Anticommutation bounds for Ising bonds with mixed axes in a field on a 9-site fragment of the face-centred cubic lattice

With Pauli matrices X, Y, Z on 9 sites, H is the sum of
−XᵢXⱼ on i–j = 1–3, 1–5, 2–6, 3–7, 4–8, 5–7
−ZᵢZⱼ on i–j = 2–4, 5–9, 6–8, 6–9, 7–9, 8–9
−Zᵢ on every site
Bound its lowest eigenvalue E₀.

Bounds, including those on the stars' eigenvalues, are rounded outwards (lower ones down, upper ones up). Percentages come from the printed bounds.

The 21 terms alone give E₀ ≥ −21×1 = −21. If strings P anticommute in pairs, (Σ cP)² = Σ c². Split H into such groups, and add up their minima:
  −X₁X₃ − Z₁ ≥ −√2
  −X₁X₅ − Z₅ ≥ −√2
  −X₂X₆ − Z₆Z₉ ≥ −√2
  −X₃X₇ − Z₇ ≥ −√2
  −X₄X₈ − Z₈Z₉ ≥ −√2
  −X₅X₇ − Z₇Z₉ ≥ −√2
  the 9 terms left, one by one, ≥ −9
So E₀ ≥ −6×√2 − 9×1 ≥ −17.486.

Halving some terms between two groups does better:
  −X₁X₃ − Z₃ ≥ −√2
  −0.5X₁X₅ − Z₁ ≥ −√1.25
  −0.5X₁X₅ − Z₅ ≥ −√1.25
  −0.5X₂X₆ − Z₆Z₈ ≥ −√1.25
  −0.5X₂X₆ − Z₆Z₉ ≥ −√1.25
  −X₃X₇ − Z₇ ≥ −√2
  −0.5X₄X₈ − Z₈Z₉ ≥ −√1.25
  −0.5X₄X₈ − Z₄ ≥ −√1.25
  −0.5X₅X₇ − Z₅Z₉ ≥ −√1.25
  −0.5X₅X₇ − Z₇Z₉ ≥ −√1.25
  the 5 terms left, one by one, ≥ −5
So E₀ ≥ −2×√2 − 8×√1.25 − 5×1 ≥ −16.773.

Or split H into stars, each with the field on a site and half of each of its bonds. Their lowest eigenvalues are at least −1.415 for {1,3}, −1.582 for {2,4}, −1.803 for {5,7}, −2.062 for {6,8} and −3 for {9}, so E₀ ≥ −16.724.

From above, take a stabilizer state with Z₁ = Z₂ = Z₃ = Z₄ = Z₅ = Z₆ = Z₇ = Z₈ = Z₉ = +1. Then Z₂Z₄ = Z₂·Z₄ = +1, Z₅Z₉ = Z₅·Z₉ = +1, Z₆Z₈ = Z₆·Z₈ = +1, Z₆Z₉ = Z₆·Z₉ = +1, Z₇Z₉ = Z₇·Z₉ = +1 and Z₈Z₉ = Z₈·Z₉ = +1. The other 6 terms average 0, as each anticommutes with one of these (X₁X₃ with Z₁, X₁X₅ with Z₁, X₂X₆ with Z₂, X₃X₇ with Z₃, X₄X₈ with Z₄, X₅X₇ with Z₅). So E₀ ≤ −15×1 = −15.

Diagonalization certifies −15.99882 ≤ E₀ ≤ −15.99881. Relative to that upper bound, the groups are 4.8% off, the stars 4.5% and the stabilizer state 6.2%. A moment bound minimizes ⟨H⟩ requiring only ⟨O†O⟩ ≥ 0, for O in the span of 1 and:
  the 27 single Paulis (31 moments after symmetry): E₀ ≥ −16.581, 3.6% off
  the 21 terms, knowing only which anticommute (Lovász): E₀ ≥ −16.458, 2.9% off
  the terms, with their true products (82 moments): E₀ ≥ −16.419, 2.6% off
  + all strings on a site or bond (211 moments): E₀ ≥ −15.99882, <0.001% off
  + products of touching terms (256 moments, 0.1 s): E₀ ≥ −15.99882, <0.001% off
  + products of any two terms (785 moments, 2 s): E₀ ≥ −15.99882, <0.001% off

Uncertified means of each type of term:
term | Lovász | last relaxation | a ground state
XX | 0.451 | 0.355 | 0.355
ZZ | 0.924 | 0.938 | 0.938
Z | 0.912 | 0.916 | 0.916